Temple's inequality for a sum of exponentials

(a) A particle in three dimensions has H = −∇² + V with V = −20e^(−r) − 4e^(−2r) (ħ²/2m = 1). E₀ is its lowest energy. Enclose E₀ from the mean and variance of H in simple states, with a proved bound on the next level.
(b) As in (a), with V = −36e^(−r) − 4e^(−2r).

Bounds are rounded outwards (lower ones down, upper ones up), and energy variances are rounded up. Gaps and percentages come from the rounded numbers as printed.

(a) The ground state has no node, so work among s states. On u = rψ, with u(0) = 0, H acts as −u″ + Vu. Put z = 1 − e^(−r) ∈ (0, 1), so that z′ = 1 − z and V = −24 + 28z − 4z².

Let E₁ be the bottom of the rest of the spectrum in this sector. The Hulthén potential V₀ = −9/z has levels eₙ = −(9 + (n + 1)²)²/(2n + 2)² while (n + 1)² < 9, and a continuum from −9. Since
  z(V − V₀ − 101/16) = 9 − 485z/16 + 28z² − 4z³ = (z − 5/8)²(23 − 4z) + 1/64 ≥ 0
min–max gives E₁ ≥ −169/16 + 101/16 = −17/4.

If E₁ ≥ ρ, then (H − E₀)(H − ρ) ≥ 0, so a state of mean energy η < ρ and variance σ² gives Temple's bounds η − σ²/(ρ − η) ≤ E₀ ≤ η. Take ρ = −17/4.

For u = φ = z e^(−r), (H + 28)u = (3/z + 28z − 4z²)φ. Averaging over the normalized φ², ⟨zⁿ⁺¹⟩/⟨zⁿ⟩ = (n + 3)/(n + 5), so ⟨1/z²⟩ = 6, ⟨1/z⟩ = 2, ⟨z⟩ = 3/5, ⟨z²⟩ = 2/5, ⟨z³⟩ = 2/7 and ⟨z⁴⟩ = 3/14. Then
  (u, (H + 28)u) = ⟨3/z + 28z − 4z²⟩ = 6 + 84/5 − 8/5 = 106/5
  ‖(H + 28)u‖² = ⟨9/z² + 168 − 24z + 784z² − 224z³ + 16z⁴⟩ = 54 + 168 − 72/5 + 1568/5 − 64 + 24/7 = 16122/35
so η = −28 + 106/5 = −34/5 and σ² = 16122/35 − (106/5)² = 1958/175. Thus E₀ ≥ −34/5 − (1958/175)/(−17/4 + 34/5) = −3994/357 > −11.188.

For u = (1 + 5z/2)φ with φ = z e^(−2r), (H + 8)u = (10 − 52z + 66z² − 10z³)φ. Averaging over the normalized φ², ⟨zⁿ⁺¹⟩/⟨zⁿ⟩ = (n + 3)/(n + 7), so ⟨z⟩ = 3/7, ⟨z²⟩ = 3/14, ⟨z³⟩ = 5/42, ⟨z⁴⟩ = 1/14, ⟨z⁵⟩ = 1/22 and ⟨z⁶⟩ = 1/33. Then
  ‖u‖² = ⟨1 + 5z + 25z²/4⟩ = 1 + 15/7 + 75/56 = 251/56
  (u, (H + 8)u) = ⟨10 − 27z − 64z² + 155z³ − 25z⁴⟩ = 10 − 81/7 − 96/7 + 775/42 − 25/14 = 29/21
  ‖(H + 8)u‖² = ⟨100 − 1040z + 4024z² − 7064z³ + 5396z⁴ − 1320z⁵ + 100z⁶⟩ = 100 − 3120/7 + 6036/7 − 17660/21 + 2698/7 − 60 + 100/33 = 314/77
so η = −8 + (29/21)/(251/56) = −5792/753 and σ² = (314/77)/(251/56) − (232/753)² < 0.815. Thus E₀ ≥ −5792/753 − 0.815/(−17/4 + 5792/753) > −7.929.

So −7.929 ≤ E₀ ≤ −7.691, a gap of 3.1% of the binding energy. Numerically (uncertified) E₀ ≈ −7.7482. On the same scale the lower bounds −11.188 and −7.929 miss it by 44% and 2.3%, and the upper bounds −6.800 and −7.691 by 12% and 0.74%. With the numerical E₁ ≈ −1.737 for ρ, the last state would give about −7.8288 (uncertified).

(b) Put z = 1 − e^(−r) ∈ (0, 1), so that z′ = 1 − z and V = −40 + 44z − 4z².

The Hulthén potential V₀ = −11/z has levels eₙ = −(11 + (n + 1)²)²/(2n + 2)² while (n + 1)² < 11, and a continuum from −11. Since
  z(V − V₀ − 23/8) = 11 − 343z/8 + 44z² − 4z³ = (z − 1/2)²(415/16 − 4z) + (225/16)(z − 17/30)² ≥ 0
min–max gives E₁ ≥ −225/16 + 23/8 = −179/16.

Take ρ = −179/16.

For u = φ = z e^(−3r/2), (H + 185/4)u = (4/z + 44z − 4z²)φ. Averaging over the normalized φ², ⟨zⁿ⁺¹⟩/⟨zⁿ⟩ = (n + 3)/(n + 6), so ⟨1/z²⟩ = 10, ⟨1/z⟩ = 5/2, ⟨z⟩ = 1/2, ⟨z²⟩ = 2/7, ⟨z³⟩ = 5/28 and ⟨z⁴⟩ = 5/42. Then
  (u, (H + 185/4)u) = ⟨4/z + 44z − 4z²⟩ = 10 + 22 − 8/7 = 216/7
  ‖(H + 185/4)u‖² = ⟨16/z² + 352 − 32z + 1936z² − 352z³ + 16z⁴⟩ = 160 + 352 − 16 + 3872/7 − 440/7 + 40/21 = 20752/21
so η = −185/4 + 216/7 = −431/28 and σ² = 20752/21 − (216/7)² = 5296/147. Thus E₀ ≥ −431/28 − (5296/147)/(−179/16 + 431/28) > −23.96.

For u = (1 + 4z)φ with φ = z e^(−3r), (H + 17)u = (−1/z + 33 − 148z + 172z² − 16z³)φ. Averaging over the normalized φ², ⟨zⁿ⁺¹⟩/⟨zⁿ⟩ = (n + 3)/(n + 9), so ⟨1/z²⟩ = 28, ⟨1/z⟩ = 4, ⟨z⟩ = 1/3, ⟨z²⟩ = 2/15, ⟨z³⟩ = 2/33, ⟨z⁴⟩ = 1/33, ⟨z⁵⟩ = 7/429 and ⟨z⁶⟩ = 4/429. Then
  ‖u‖² = ⟨1 + 8z + 16z²⟩ = 1 + 8/3 + 32/15 = 29/5
  (u, (H + 17)u) = ⟨−1/z + 29 − 16z − 420z² + 672z³ − 64z⁴⟩ = −4 + 29 − 16/3 − 56 + 448/11 − 64/33 = 27/11
  ‖(H + 17)u‖² = ⟨1/z² − 66/z + 1385 − 10112z + 33288z² − 51968z³ + 34320z⁴ − 5504z⁵ + 256z⁶⟩ = 28 − 264 + 1385 − 10112/3 + 22192/5 − 103936/33 + 1040 − 38528/429 + 1024/429 = 14111/715
so η = −17 + (27/11)/(29/5) = −5288/319 and σ² = (14111/715)/(29/5) − (135/319)² < 3.23. Thus E₀ ≥ −5288/319 − 3.23/(−179/16 + 5288/319) > −17.18.

So −17.18 ≤ E₀ ≤ −16.57, a gap of 3.7% of the binding energy. Numerically (uncertified) E₀ ≈ −16.647. On the same scale the lower bounds −23.96 and −17.18 miss it by 44% and 3.2%, and the upper bounds −15.39 and −16.57 by 7.6% and 0.46%. With the numerical E₁ ≈ −6.151 for ρ, the last state would give about −16.887 (uncertified).